Binary alloy on the hcp lattice, with V₁, V₁′, V₄ and Y

The infinite hcp lattice consists of the integer points (x, y, z) with x − y ≡ 0 mod 3 for even z and x − y ≡ 1 mod 3 for odd z, with metric R² = x² + xy + y² + 2z². Each site has an occupation n = 0 or 1, and H = Σ V nᵢnⱼ + Σ Y nᵢnⱼnₖnₗ, counting each pair once, with couplings labelled by symmetry class. A solute atom has n = 1, and a host atom n = 0. Y acts on every image of the regular tetrahedron (2,−1,0), (0,0,0), (1,1,0), (1,0,1) (2 per site).

class | R² | example | pairs per site
1 | 3 | (0,0,0) to (1,1,0), Δz = 0 | 3
1′ | 3 | (0,0,0) to (1,0,1), Δz = ±1 | 3
4 | 9 | (0,0,0) to (2,1,1), Δz = ±1 | 6

Bound the least energy per site E₀ at each concentration θ from 0 to 1, for (V₁, V₁′, V₄, Y) = (5, 5, 1, 2), (4, 4, −1, 2), (8, 7, −4, −4) and (20, 7, 3, −4).

With spatial averages θ = ⟨n⟩, P = ⟨nᵢnⱼ⟩ and U = ⟨nᵢnⱼnₖnₗ⟩, the energy per site is E = 3V₁P₁ + 3V₁′P₁′ + 6V₄P₄ + 2YU. An inequality that holds in every state of a small cluster can be averaged over all the cluster's symmetry images. That makes it a linear constraint on these moments in any configuration, periodic or not. Below, a, b, c, … are the values on a cluster's sites, in order, and brackets give the classes of their pairs. Coexisting domains of two structures attain the chord between their points (θ, E). Kanamori's method proves a chord to be E₀ by writing E minus the chord as a sum of nonnegative terms.

For (5, 5, 1, 2), E = 15P₁ + 15P₁′ + 6P₄ + 4U. A search of periodic cells suggests these structures, with moments (θ, P₁, P₁′, P₄, U):
I: the pure host; (0, 0, 0, 0, 0); E = 0
II: solute atoms only at (0,0,0), (0,2,1), with periods (0,0,2), (2,2,0), (−2,4,0) (8-site cell, D0₁₉ order); (1/4, 0, 0, 0, 0); E = 0
III: solute atoms only where x + y ≡ 0 mod 2 (4-site cell, B19 order); (1/2, 1/6, 1/6, 1/6, 0); E = 6
IV: host atoms only at (0,0,0), (0,2,1), with periods (0,0,2), (2,2,0), (−2,4,0) (8-site cell, D0₁₉ order); (3/4, 1/2, 1/2, 1/2, 0); E = 18
V: the pure solute; (1, 1, 1, 1, 1); E = 40

Chord I–II is exact, as E = 15P₁ + 15P₁′ + 6P₄ + 4U ≥ 0.
On the rhombus a (0,0,0), b (1,1,0), c (0,−1,1), d (1,0,1) [ab, cd in class 1; ac, ad, bd in 1′; bc in 4], the integer N = a+b+c+d has ⟨N⟩ = 4θ and ⟨N²⟩ = 4θ + 4P₁ + 6P₁′ + 2P₄, so (N−1)(N−2) ≥ 0 gives L₁ = 1 − 4θ + 2P₁ + 3P₁′ + P₄ ≥ 0.
On the tetrahedron a (0,0,0), b (1,1,0), c (−1,2,0), d (0,−1,1) [ab, ac, bc in 1; ad in 1′; bd, cd in 4], N = a+b+c+d has ⟨N⟩ = 4θ and ⟨N²⟩ = 4θ + 6P₁ + 2P₁′ + 4P₄, so (N−1)(N−2) ≥ 0 gives L₂ = 1 − 4θ + 3P₁ + P₁′ + 2P₄ ≥ 0.
On the regular tetrahedron a (2,−1,0), b (0,0,0), c (1,1,0), d (1,0,1) [ab, ac, bc in 1; ad, bd, cd in 1′], N = a+b+c+d has ⟨N⟩ = 4θ and ⟨N²⟩ = 4θ + 6P₁ + 6P₁′, so (N−1)(N−2) ≥ 0 gives L₃ = 1 − 4θ + 3P₁ + 3P₁′ ≥ 0.
Chord II–III is exact, as E − (24θ − 6) = 3L₁ + (3/2)L₂ + (3/2)L₃ + 4U ≥ 0.
On the sites of L₁, N = a+b+c+d has ⟨N⟩ = 4θ and ⟨N²⟩ = 4θ + 4P₁ + 6P₁′ + 2P₄, so (N−2)(N−3) ≥ 0 gives L₄ = 3 − 8θ + 2P₁ + 3P₁′ + P₄ ≥ 0.
On the sites of L₂, N = a+b+c+d has ⟨N⟩ = 4θ and ⟨N²⟩ = 4θ + 6P₁ + 2P₁′ + 4P₄, so (N−2)(N−3) ≥ 0 gives L₅ = 3 − 8θ + 3P₁ + P₁′ + 2P₄ ≥ 0.
On the sites of L₃, N = a+b+c+d has ⟨N⟩ = 4θ and ⟨N²⟩ = 4θ + 6P₁ + 6P₁′, so (N−2)(N−3) ≥ 0 gives L₆ = 3 − 8θ + 3P₁ + 3P₁′ ≥ 0.
Chord III–IV is exact, as E − (48θ − 18) = 3L₄ + (3/2)L₅ + (3/2)L₆ + 4U ≥ 0.
On (0,0,0), (2,1,1) [in class 4], L₇ = ⟨(1−a)(1−b)⟩ = 1 − 2θ + P₄ ≥ 0.
On (0,0,0), (1,0,1) [in class 1′], L₈ = ⟨(1−a)(1−b)⟩ = 1 − 2θ + P₁′ ≥ 0.
On (0,0,0), (1,1,0) [in class 1], L₉ = ⟨(1−a)(1−b)⟩ = 1 − 2θ + P₁ ≥ 0.
On the regular tetrahedron a (2,−1,0), b (0,0,0), c (1,1,0), d (1,0,1), add these lines, whose means follow the arrows:
  2(a + b + c) → 6θ
  −2(ab + ac + bc) → −6P₁
  −(ad + bd + cd) → −3P₁′
  3abcd → 3U
Over 2⁴ states the least sum is 0, so L₁₀ = 2θ − 2P₁ − P₁′ + U ≥ 0.
Chord IV–V is exact, as E − (88θ − 48) = 6L₇ + 19L₈ + 23L₉ + 4L₁₀ ≥ 0.

The formation energies E − 40θ are −10 (II), −14 (III) and −12 (IV). A linear program at fixed θ also bounds E₀, starting from the range that the one-site moment leaves each term alone (Fréchet's inequalities). The table gives its bound at the θ of II, III and IV as larger clusters are admitted, and the worst gap there, relative to the 225/64 by which IV beats a random arrangement with the same θ, which has E = 1377/64.

θ | 1/4 | 1/2 | 3/4 | gap
each term alone (Fréchet) | 0 | 0 | 18 | 171%
plus L on ≤ 4 sites | 0 | 6 | 18 | 0

For (4, 4, −1, 2), E = 12P₁ + 12P₁′ − 6P₄ + 4U. The candidates are:
I: θ = 0, E = 0
VI: solute atoms only where 4x − y ≡ 0, 7 mod 18 (12-site cell, space group P2₁/m); (1/6, 0, 0, 1/12, 0); E = −1/2
VII: solute atoms only where y + 2z ≡ 0 mod 4 (8-site cell, space group Pmmn); (1/4, 0, 0, 1/12, 0); E = −1/2
VIII: solute atoms only where x − y ≡ 0, 4 mod 9 (6-site cell, space group Cmcm); (1/3, 1/9, 0, 2/9, 0); E = 0
IX: solute atoms only where y + 2z ≡ 0, 1 mod 4 (8-site cell, space group Pnma); (1/2, 1/6, 1/6, 1/3, 0); E = 2
X: host atoms only where x − y ≡ 0, 4 mod 9 (6-site cell, space group Cmcm); (2/3, 4/9, 1/3, 5/9, 0); E = 6
XI: host atoms only where y + 2z ≡ 0 mod 4 (8-site cell, space group Pmmn); (3/4, 1/2, 1/2, 7/12, 0); E = 17/2
XII: host atoms only where 4x − y ≡ 0, 7 mod 18 (12-site cell, space group P2₁/m); (5/6, 2/3, 2/3, 3/4, 1/3); E = 77/6
V: θ = 1, E = 22

On (0,0,0), (−1,2,0), (2,1,1) [ab in 1; ac, bc in 4], (a+b−c)(a+b−c−1) ≥ 0 gives L₁₁ = θ + P₁ − 2P₄ ≥ 0.
Chord I–VI is exact, as E + 3θ = 3L₁₁ + 9P₁ + 12P₁′ + 4U ≥ 0.
On a (0,0,0), b (1,1,0), c (−1,2,0), d (0,3,0), e (1,0,1), f (−1,1,1), g (2,1,1), k (0,2,1), add:
  6(d + g) − 2(a + b + c + e + f + k) → 0
  8(ac + ef) + 3(cd + eg) + 2(ab + bc + ek + fk) → 30P₁
  8af + 5(ae + cf) + 2(be + bk + ck) → 24P₁′
  −6(ag + cg + de + df) → −24P₄
  2(ak + bf + ce) − 6dg → 0, in a further class 2, with R² = 6
  −3(bcdk + begk) → −6U
Over 2⁸ states the least sum is −2, so L₁₂ = 1 + 15P₁ + 12P₁′ − 12P₄ − 3U ≥ 0.
Chord VI–VII is exact, as E + 1/2 = (1/2)L₁₂ + (9/2)P₁ + 6P₁′ + (11/2)U ≥ 0.
Chord VII–VIII is exact, as E − (6θ − 2) = (3/2)L₃ + (1/2)L₁₂ + (3/2)P₁′ + (11/2)U ≥ 0.
On the sites of L₁₂, add:
  2g + d − 2e − 3c − 4(a + b + f + k) → −18θ
  3(cd + eg) + 2(ab + ac + ef + fk) + bc − bd − 2gk → 12P₁
  4ck + 3be + 2(ae + af + bk + cf + dk) + bg → 18P₁′
  −3(cg + de) → −6P₄
  2(ak + bf) − ce − 3dg → 0, in class 2
  −2bcdk → −2U
Over 2⁸ states the least sum is −6, so L₁₃ = 3 − 9θ + 6P₁ + 9P₁′ − 3P₄ − U ≥ 0.
Chord VIII–IX is exact, as E − (12θ − 4) = 2L₃ + 2L₁₁ + (2/3)L₁₃ + (14/3)U ≥ 0.
On the sites of L₁₂, add:
  2g + d − 4e − 5c − 6(a + b + f + k) → −30θ
  3(cd + eg) + 2(ab + ac + ef + fk) + bc − bd − 2gk → 12P₁
  4ck + 3be + 2(ae + af + bk + cf + dk) + bg → 18P₁′
  −3(cg + de) → −6P₄
  2(ak + bf) − ce − 3dg → 0, in class 2
Over 2⁸ states the least sum is −12, so L₁₄ = 2 − 5θ + 2P₁ + 3P₁′ − P₄ ≥ 0.
Chord IX–X is exact, as E − (24θ − 10) = 2L₆ + 2L₁₁ + 2L₁₄ + 4U ≥ 0.
On the sites of L₁₂, add:
  −2(b + c + e + k) − 3(a + f) → −14θ
  2(ac + ef) + bd + gk → 6P₁
  2af + ae + bg + cf + dk → 6P₁′
  −(cg + de) − 2(ag + df) → −6P₄
  bcdk + begk → 2U
Over 2⁸ states the least sum is −8, so L₁₅ = 4 − 7θ + 3P₁ + 3P₁′ − 3P₄ + U ≥ 0.
Chord X–XI is exact, as E − (30θ − 14) = 2L₆ + 2L₁₅ + 2U ≥ 0.
On a cluster of 8 sites, optimized weights (not listed), checked on all 2⁸ states, give L₁₆ = 11 − 16θ + 11P₁ + 5P₁′ − 12P₄ + 2U ≥ 0.
Chord XI–XII is exact, as E − (52θ − 61/2) = (25/2)L₈ + (25/2)L₉ + 3L₁₀ + (1/2)L₁₆ ≥ 0.
Chord XII–V is exact, as E − (55θ − 33) = 16L₈ + 17L₉ + 4L₁₀ + 3L₁₁ ≥ 0.
The formation energies E − 22θ are −25/6 (VI), −6 (VII), −22/3 (VIII), −9 (IX), −26/3 (X), −8 (XI) and −11/2 (XII).

For (8, 7, −4, −4), E = 24P₁ + 21P₁′ − 24P₄ − 8U. The candidates are:
I: θ = 0, E = 0
VI: θ = 1/6, E = −2
VIII: θ = 1/3, E = −8/3
IX: θ = 1/2, E = −1/2
V: θ = 1, E = 13

On the sites of L₁₀, add:
  ad + bd + cd → 3P₁′
  −3abcd → −3U
Over 2⁴ states the least sum is 0, so L₁₇ = P₁′ − U ≥ 0.
Chord I–VI is exact, as E + 12θ = 12L₁₁ + 8L₁₇ + 12P₁ + 13P₁′ ≥ 0.
Chord VI–VIII is exact, as E − (−4θ − 4/3) = 4L₁₁ + (4/3)L₁₂ + 4L₁₇ + P₁′ ≥ 0.
On a cluster of 9 sites, optimized weights (not listed), checked on all 2⁹ states, give L₁₈ = 7 − 22θ + 15P₁ + 21P₁′ − 6P₄ − 9U ≥ 0.
Chord VIII–IX is exact, as E − (13θ − 7) = (1/7)L₃ + 9L₁₁ + (2/7)L₁₃ + (6/7)L₁₈ ≥ 0.
On the regular tetrahedron a (2,−1,0), b (0,0,0), c (1,1,0), d (1,0,1) [ab, ac, bc in class 1; abcd in U], L₁₉ = ⟨abc(1−d) + (1−a)(1−b)(1−c)⟩ = 1 − 3θ + 3P₁ − U ≥ 0.
On a (2,−1,0), b (0,0,0), c (−2,1,0), d (1,1,0), e (−1,2,0), f (0,3,0), g (0,−1,1), k (1,0,1), l (−1,1,1), m (2,1,1), o (0,2,1), p (−2,3,1), add:
  −11(b + d + e) − 12(k + l + o) → −69θ
  3(kl + ko + lo) + 2(bd + be + de) + ab + ad + bc + ce + df + ef + gk + gl + km + lp + mo + op → 27P₁
  5(bk + bl + dk + do + el + eo) + 2(ak + bg + cl + dm + ep + fo) → 42P₁′
  −(al + ao + bm + bp + ck + co + dg + dp + eg + em + fk + fl) → −12P₄
  2(bo + dl + ek) − (ag + am + cg + cp + fm + fp) → 0, in class 2
  −2(abdk + bcel + defo) − 3(bgkl + dkmo + elop) → −15U
Over 2¹² states the least sum is −27, so L₂₀ = 9 − 23θ + 9P₁ + 14P₁′ − 4P₄ − 5U ≥ 0.
Chord IX–V is exact, as E − (27θ − 14) = 9L₁₁ + (1/2)L₁₉ + (3/2)L₂₀ ≥ 0.
The formation energies E − 13θ are −25/6 (VI), −7 (VIII) and −7 (IX). At θ = 1/2 the linear program's bound, with Fréchet's inequalities always kept, drops from −1/2 to −129/38 without L₁₁. No other single L matters there.

For (20, 7, 3, −4), E = 60P₁ + 21P₁′ + 18P₄ − 8U. The candidates are:
I: θ = 0, E = 0
II: θ = 1/4, E = 0
XIII: solute atoms only where y ≡ 0 mod 3 (6-site cell, space group Cmcm); (1/3, 0, 1/9, 1/9, 0); E = 13/3
III: θ = 1/2, E = 33/2
XIV: host atoms only where x ≡ 0 mod 3 (6-site cell, space group Cmcm); (2/3, 1/3, 4/9, 4/9, 0); E = 112/3
XV: host atoms only where y ≡ 0 mod 4 (8-site cell, space group Pmma); (3/4, 1/2, 7/12, 1/2, 1/4); E = 197/4
V: θ = 1, E = 91

Chord I–II is exact, as E = 8L₁₇ + 60P₁ + 13P₁′ + 18P₄ ≥ 0.
On the sites of L₁₉, ⟨3abc(1−d) + ab(1−c) + ac(1−b) + bc(1−a)⟩ = 3P₁ − 3U, so L₂₁ = P₁ − U ≥ 0.
Chord II–XIII is exact, as E − (52θ − 13) = 9L₂ + 4L₃ + 8L₂₁ + 13P₁ ≥ 0.
On the sites of L₁₀, add:
  −(a + b + c + d) → −4θ
  ab + ac + bc → 3P₁
  ad + bd + cd → 3P₁′
  −3abcd → −3U
Over 2⁴ states the least sum is −1, so L₂₂ = 1 − 4θ + 3P₁ + 3P₁′ − 3U ≥ 0.
Chord XIII–III is exact, as E − (73θ − 20) = 9L₂ + (11/3)L₃ + 7L₁₉ + (1/3)L₂₂ ≥ 0.
On the regular tetrahedron a (2,−1,0), b (0,0,0), c (1,1,0), d (1,0,1) [ab, ac, bc in 1; ad, bd, cd in 1′; abcd in U], L₂₃ = ⟨a(1−b)(1−c)(1−d) + (1−a)(1−c)(1−d) + (1−a)(1−b)(1−d) + (1−a)(1−b)(1−c)⟩ = 3 − 8θ + 3P₁ + 3P₁′ − U ≥ 0.
Chord III–XIV is exact, as E − (125θ − 46) = 9L₅ + 3L₆ + 7L₁₉ + L₂₃ ≥ 0.
On a cluster of 13 sites, optimized weights (not listed), checked on all 2¹³ states, give L₂₄ = 51 − 130θ + 51P₁ + 12P₁′ + 30P₄ − 4U ≥ 0.
Chord XIV–XV is exact, as E − (143θ − 58) = (63/5)L₉ + L₁₉ + (23/5)L₂₃ + (3/5)L₂₄ ≥ 0.
Chord XV–V is exact, as E − (167θ − 76) = 18L₇ + 36L₉ + L₁₉ + 7L₂₃ ≥ 0.
The formation energies E − 91θ are −91/4 (II), −26 (XIII), −29 (III), −70/3 (XIV) and −19 (XV). At θ = 1/2 the linear program's bound drops from 33/2 to 337/24 without L₁₉. No other single L matters there.

The searches whose results were kept took 4 s.